A one-dimensional cluster ABCD with contact forces

The real line holds one particle A of mass 5, one particle B of mass 9, one particle C of mass 3 and one particle D of mass 9. H = Σpᵢ²/2mᵢ + Σgᵢⱼδ(xᵢ − xⱼ) over six pairs (ħ = 1), where g(AB) = −1, g(AC) = −2, g(AD) = 2, g(BC) = 2, g(BD) = −4 and g(CD) = −4. Is ABCD stable, and where is the bottom E of its spectrum?

Decimal bounds, including those on the margin of stability, are rounded outwards (lower ones down, upper ones up). Percentages come from the printed bounds.

A pair of reduced mass μ has the cusp exp(−κ|x|), with κ = −μg: κ(AB) = 1 × 45/14 = 45/14, κ(AC) = 2 × 15/8 = 15/4, κ(AD) = −2 × 45/14 = −45/7, κ(BC) = −2 × 9/4 = −9/2, κ(BD) = 4 × 9/2 = 18 and κ(CD) = 4 × 9/4 = 9. So AB is bound at −½ × 45/14 × 1 = −45/28, AC is bound at −½ × 15/4 × 2 = −15/4, BD is bound at −½ × 18 × 4 = −36 and CD is bound at −½ × 9 × 4 = −18.

Hall–Post: the internal kinetic energy is the sum of the pairs' relative ones with weights (mᵢ + mⱼ)/26, and each weight divides that pair's energy. Dropping the AD and BC repulsion leaves E ≥ −(45/28)/(7/13) − (15/4)/(4/13) − 36/(9/13) − 18/(6/13) = −83239/784 ≥ −106.1722.

Barta: E is at least the least Hψ/ψ of any positive ψ. The product ψ of the six cusps cancels every δ, and decays in each gap at the rate a = Σκ of the pairs spanning it. With vᵢ = −∂ᵢ ln ψ/mᵢ, the twelve orderings up to reflection have
ordering | a | v | Hψ/ψ = −Σ½mv² | probability, rounded to sum to 1
ABCD | 15/28, 303/28, 144/7 | −3/28, −8/7, −13/4, 16/7 | −8871/196 | 0.0403
ABDC | 15/28, 303/28, 33/4 | −3/28, −8/7, 2/7, 11/4 | −3453/196 | 0.1005
ACBD | 15/28, 9/7, 144/7 | −3/28, −1/4, −15/7, 16/7 | −4341/98 | 0.3392
ACDB | 15/28, 9/7, 117/7 | −3/28, −1/4, −12/7, 13/7 | −2829/98 | 0.4174
ADBC | 15/28, 951/28, 33/4 | −3/28, −26/7, 20/7, 11/4 | −21597/196 | 0.0320
ADCB | 15/28, 951/28, 117/7 | −3/28, −26/7, 23/4, 13/7 | −6234/49 | 0.0158
BACD | 117/7, 303/28, 144/7 | −13/7, 33/28, −13/4, 16/7 | −2859/49 | 0.0013
BADC | 117/7, 303/28, 33/4 | −13/7, 33/28, 2/7, 11/4 | −3009/98 | 0.0032
BCAD | 117/7, 951/28, 144/7 | −13/7, −23/4, 75/28, 16/7 | −10443/98 | 0.0004
BDAC | 117/7, 9/7, 33/4 | −13/7, 12/7, −39/28, 11/4 | −2202/49 | 0.0271
CABD | 33/4, 9/7, 144/7 | −11/4, 39/28, −15/7, 16/7 | −2958/49 | 0.0220
CBAD | 33/4, 951/28, 144/7 | −11/4, −20/7, 75/28, 16/7 | −17547/196 | 0.0008
The least value, in ADCB, proves E ≥ −6234/49 ≥ −127.2245. The probabilities go as 1/Πa, and averaging with their unrounded values gives E ≤ −39.0431.

The v need not be a gradient. Squaring ∂ᵢ + mᵢvᵢ proves E ≥ −max Σ½mv² whenever the separation speeds of two neighbours, before and after their exchange, add up to at least −2g: 2 for AB, 4 for AC, −4 for AD, −4 for BC, 8 for BD and 8 for CD. The optimum rounds to this, with v reversed and negated in mirror images.
ordering | v | Σ½mv²
ABCD | −0.56, −1.12, −3.21, 2.51 | 50.2354
ABDC | −0.62, −2.2, 1.33, 3.61 | 50.2492
ACBD | −1.07, −0.06, −1.97, 2.58 | 50.2855
ACDB | −1.82, −2.34, −0.83, 2.62 | 50.48425
ADBC | −0.15, −2.49, 1.98, 1.79 | 50.40465
ADCB | −0.07, −2.06, 4.43, 0.62 | 50.2756
BACD | −1.91, 0.65, −2.34, 2.34 | 50.3263
BADC | −2.35, 1.23, 0.41, 3.73 | 50.2593
BCAD | −0.74, −4.3, 2.69, 0.68 | 50.37025
BDAC | −1.96, 1.74, −1.44, 3.08 | 50.325
CABD | −2.1, 0.89, −2.05, 2.25 | 50.28775
CBAD | −1.7, −2.14, 2.8, 1.14 | 50.3914
In ACBD, for instance, AC has 1.01 + 2.99 = 4 with CABD, CB has −1.91 − 2.09 = −4 with ABCD and BD has 4.55 + 3.45 = 8 with ACDB. Hence E ≥ −50.48425.

For an upper bound, let the rate in a gap depend freely on the two groups that it separates: a = 3.8 for A–BCD, 18.8 for B–ACD, 8.8 for C–ABD, 23.1 for D–ABC, 17.2 for AB–CD, 6.6 for AC–BD and 29.5 for AD–BC.
ordering | probability | v | Σ½mv² | contacts Σga
ABCD | 0.0654 | −0.76, −67/45, −59/30, 77/30 | 46.87 | −3.8 + 34.4 − 92.4 = −61.8
ABDC | 0.1717 | −0.76, −67/45, 14/15, 44/15 | 28.25 | −3.8 − 68.8 − 35.2 = −107.8
ACBD | 0.1704 | −0.76, −14/15, −11/6, 77/30 | 47.52 | −7.6 + 13.2 − 92.4 = −86.8
ACDB | 0.2094 | −0.76, −14/15, −61/45, 94/45 | 30.66 | −7.6 − 26.4 − 75.2 = −109.2
ADBC | 0.1001 | −0.76, −257/90, 2.3, 44/15 | 74.85 | 7.6 − 118 + 17.6 = −92.8
ADCB | 0.0469 | −0.76, −257/90, 107/30, 94/45 | 76.86 | 7.6 − 118 + 37.6 = −72.8
BACD | 0.0132 | −94/45, 0.32, −59/30, 77/30 | 55.34 | −18.8 − 34.4 − 92.4 = −145.6
BADC | 0.0347 | −94/45, 0.32, 14/15, 44/15 | 36.72 | −18.8 + 34.4 − 35.2 = −19.6
BCAD | 0.0077 | −94/45, −107/30, 1.28, 77/30 | 72.46 | 37.6 − 59 + 46.2 = 24.8
BDAC | 0.0904 | −94/45, 61/45, −0.44, 44/15 | 41.30 | −75.2 + 13.2 − 17.6 = −79.6
CABD | 0.0736 | −44/15, 0.44, −11/6, 77/30 | 58.16 | −17.6 − 6.6 − 92.4 = −116.6
CBAD | 0.0165 | −44/15, −2.3, 1.28, 77/30 | 70.45 | 17.6 − 29.5 + 46.2 = 34.3
The unrounded entries give E ≤ −45.2739, and sums of 3, 8 and 24 such functions give −45.7194, −46.4581 and −46.7334 (1.2 s).

Against E ≤ −46.7334, relative gaps are 127% for Hall–Post, 172% for Barta and 7.7% for the unrounded v, whose bound is −50.3259 (20 ms). Dropping the AD repulsion lowers that to −55.684. Dropping the BC repulsion lowers that to −59.796. Uncertified, the optimum's multipliers (and the trial state) give probability 0.138 (0.190) to ACDB, 0.124 (0.171) to ABDC and 0.140 (0.154) to ACBD, the trial state's three likeliest orderings, while ⟨δ⟩ is 1.54 (2.52) for AB, 4.27 (3.37) for AC, 0.81 (1.88) for AD, 2.95 (4.07) for BC, 16.98 (17.20) for BD and 7.54 (6.78) for CD.

The same bound on the fragments gives thresholds of at least −46.4867 for A + BCD, −159/4 for AC + BD, at least −36.0001 for C + ABD, at least −21.4681 for B + ACD, −549/28 for AB + CD, at least −4.7417 for D + ABC and 0 for AD + BC. So ABCD is stable, by at least 0.2467, or about 0.53% of |E|.